Bound states of a network with twelve attractive vertices and four leads

The wires are AN, BC, BE, CD, EF, FG, FH, HJ, HK, LM of length 1; AB, FI, JL, LN, MN of length 2. Half-infinite leads start at C, D, K and M. A continuous ψ has the energy ∫ψ′² + Σαψ(vertex)², with α = −2 at A, B, C, D, E, F, G, I, J, K, L and M; α = 0 at H and N. Count the levels λ = −κ² below the continuum, and bound them.

Bounds on λ and κ are rounded outwards (lower ones down, upper ones up), and for the supersolution κ coth κℓ is rounded down and κ/sinh κℓ up. Percentages and factors come from the printed bounds, and are rounded up.

For given vertex values, named after the vertices, the least energy is approached with ψ linear on the wires and nearly constant on the leads:

−A²/2 + B²/2 − D² + 3F²/2 − G² + 3H² − 3I²/2 − J²/2 − K² − M²/2 + 2N² − AB − 2AN − 2BC − 2BE − 2CD − 2EF − 2FG − 2FH − FI − 2HJ − 2HK − JL − 2LM − LN − MN
= −(D + C)² + (C − B)² − (G + F)² − (3/2)(I + F/3)² − (K + H)² − (1/2)(A + B + 2N)² + (8/3)(F − 3E/8 − 3H/8)² − (3/8)(E + 8B/3 + H)² + (8/3)(B + 3H/8 + 3N/8)² + (29/8)(H − 8J/29 − 3N/29)² − (45/58)(J + 29L/45 + 2N/15)² + (29/90)(L − 90M/29 − 39N/29)² − (209/58)(M + 107N/209)² + (828/209)N².

With eight negative squares, there are exactly eight negative levels.

Cutting every wire at its midpoint lowers all levels, and forcing ψ = 0 at a vertex's neighbours raises the lowest. Either way, each attractive vertex is left at the centre of a star, whose κ solves one equation.

vertex | cut star | pinned star
A, J | κ[tanh(κ/2) + tanh(κ)] = 2, κ ≤ 1.362 | κ[coth(κ) + coth(2κ)] = 2, κ ≥ 0.742
B | κ[2 tanh(κ/2) + tanh(κ)] = 2, κ ≤ 1.107 | unbound: Σ1/ℓ = 5/2 ≥ 2
C | κ[1 + 2 tanh(κ/2)] = 2, κ ≤ 1.028 | unbound: Σ1/ℓ = 2 ≥ 2
D, K | κ[1 + tanh(κ/2)] = 2, κ ≤ 1.279 | κ[1 + coth(κ)] = 2, κ ≥ 0.796
E | κ[2 tanh(κ/2)] = 2, κ ≤ 1.544 | unbound: Σ1/ℓ = 2 ≥ 2
F | κ[3 tanh(κ/2) + tanh(κ)] = 2, κ ≤ 0.961 | unbound: Σ1/ℓ = 7/2 ≥ 2
G | κ[tanh(κ/2)] = 2, κ ≤ 2.4 | κ[coth(κ)] = 2, κ ≥ 1.91
I | κ[tanh(κ)] = 2, κ ≤ 2.066 | κ[coth(2κ)] = 2, κ ≥ 1.99
L | κ[tanh(κ/2) + 2 tanh(κ)] = 2, κ ≤ 1.005 | unbound: Σ1/ℓ = 2 ≥ 2
M | κ[1 + tanh(κ/2) + tanh(κ)] = 2, κ ≤ 0.926 | κ[1 + coth(κ) + coth(2κ)] = 2, κ ≥ 0.368

So −5.76 ≤ λ₁ ≤ −3.96.

For given vertex values, the least energy plus κ²∫ψ² is a quadratic form. Its matrix Q has the diagonal α + κ×(leads) + Σκ coth κℓ and the off-diagonals −κ/sinh κℓ. At κ = 2.01, (κ coth κℓ, κ/sinh κℓ) is (2.083, 0.549) for ℓ = 1; (2.011, 0.073) for ℓ = 2. Rounded down and applied to (1, 1, 1, 1, 1, 2, 14, 1, 20, 1, 1, 1, 1, 1), Q gives

A: 2.094×1 − 0.073×1 − 0.549×1 = 1.472
B: 4.177×1 − 0.073×1 − 0.549×(1 + 1) = 3.006
C: 4.176×1 − 0.549×(1 + 1) = 3.078
D: 2.093×1 − 0.549×1 = 1.544
E: 2.166×1 − 0.549×(1 + 2) = 0.519
F: 6.260×2 − 0.549×(1 + 14 + 1) − 0.073×20 = 2.276
G: 0.083×14 − 0.549×2 = 0.064
H: 6.249×1 − 0.549×(2 + 1 + 1) = 4.053
I: 0.011×20 − 0.073×2 = 0.074
J: 2.094×1 − 0.549×1 − 0.073×1 = 1.472
K: 2.093×1 − 0.549×1 = 1.544
L: 4.105×1 − 0.073×(1 + 1) − 0.549×1 = 3.41
M: 4.104×1 − 0.549×1 − 0.073×1 = 3.482
N: 6.105×1 − 0.549×1 − 0.073×(1 + 1) = 5.41

Such a positive vector with no negative row (a supersolution) makes Q positive semidefinite, so λ₁ ≥ −4.0401. In general Q has one negative pivot for each level below −κ². Take the pivots from A to N.

At κ = 2.002 they are 2.08, 4.15, 4.08, 2.00, 2.08, 6.09, 0.027, 6.09, 0.00075, 2.03, 2.02, 4.08, 4.01, 5.93, and at 2.001 the negative one is I's −0.00032, so −4.0081 ≤ λ₁ ≤ −4.0040.
At κ = 1.974 they are 2.03, 4.08, 4.00, 1.95, 2.03, 5.98, −0.00065, 10.3, 0.021, 1.95, 1.95, 4.00, 3.92, 5.84, and at 1.973 the negative ones are G's −0.0016 and I's −0.0014, so −3.8967 ≤ λ₂ ≤ −3.8927.
At κ = 1.149 they are 0.578, 1.89, 1.61, 0.148, 0.185, −0.151, 3.75, 3.53, −0.896, 0.395, 0.286, 1.57, 1.31, 0.052, and at 1.148 the negative ones are F's −0.32, I's −0.92 and N's −1.0, so −1.3203 ≤ λ₃ ≤ −1.3179.
At κ = 1.049 they are 0.424, 1.60, 1.30, −0.150, 0.633, 2.00, −1.01, 3.80, −0.943, 0.239, 0.065, 0.589, 0.281, 0.158, and at 1.048 the negative ones are D's −0.15, G's −1.0, I's −0.94 and N's −1.5, so −1.1005 ≤ λ₄ ≤ −1.0983.
At κ = 0.983 they are 0.325, 1.39, 1.06, −0.403, 0.265, 0.165, −5.13, 3.31, −1.05, 0.107, −0.382, 1.48, 0.813, 0.0018, and at 0.982 the negative ones are D's −0.41, G's −6.9, I's −1.1, K's −0.41 and N's −0.072, so −0.9663 ≤ λ₅ ≤ −0.9643.
At κ = 0.911 they are 0.222, 1.07, 0.724, −0.881, −0.049, 18.3, −0.779, 3.75, −1.04, 0.019, −2.27, 1.12, 0.449, 0.010, and at 0.91 the negative ones are D's −0.89, E's −0.055, G's −0.78, I's −1.0, K's −2.5 and N's −0.042, so −0.8300 ≤ λ₆ ≤ −0.8281.
At κ = 0.838 they are 0.123, 0.485, −0.354, 2.31, −0.989, 3.37, −1.01, 3.49, −1.13, −0.105, 0.328, 0.512, −0.592, 0.078, and at 0.837 the negative ones are C's −0.40, E's −1.0, G's −1.0, I's −1.1, J's −0.11, M's −0.64 and N's −0.055, so −0.7023 ≤ λ₇ ≤ −0.7005.
At κ = 0.677 they are −0.078, 2.87, 0.674, −1.45, −0.019, 47.0, −0.870, 3.43, −1.23, −0.329, −0.234, 1.47, 0.014, 3.05, and at 0.676 the negative ones are A's −0.079, D's −1.5, E's −0.023, G's −0.87, I's −1.2, J's −0.33, K's −0.24 and N's −5.2, so −0.4584 ≤ λ₈ ≤ −0.4569.

Against those upper bounds, κ² of the deepest cut stars overstates the binding energies by at most 44%, 9.7%, 81%, 69%, 93%, 98%, a factor of 2.4 and a factor of 2.7, and the supersolution, with κ set just above the numerical ground state's, overstates the first by at most 0.91%.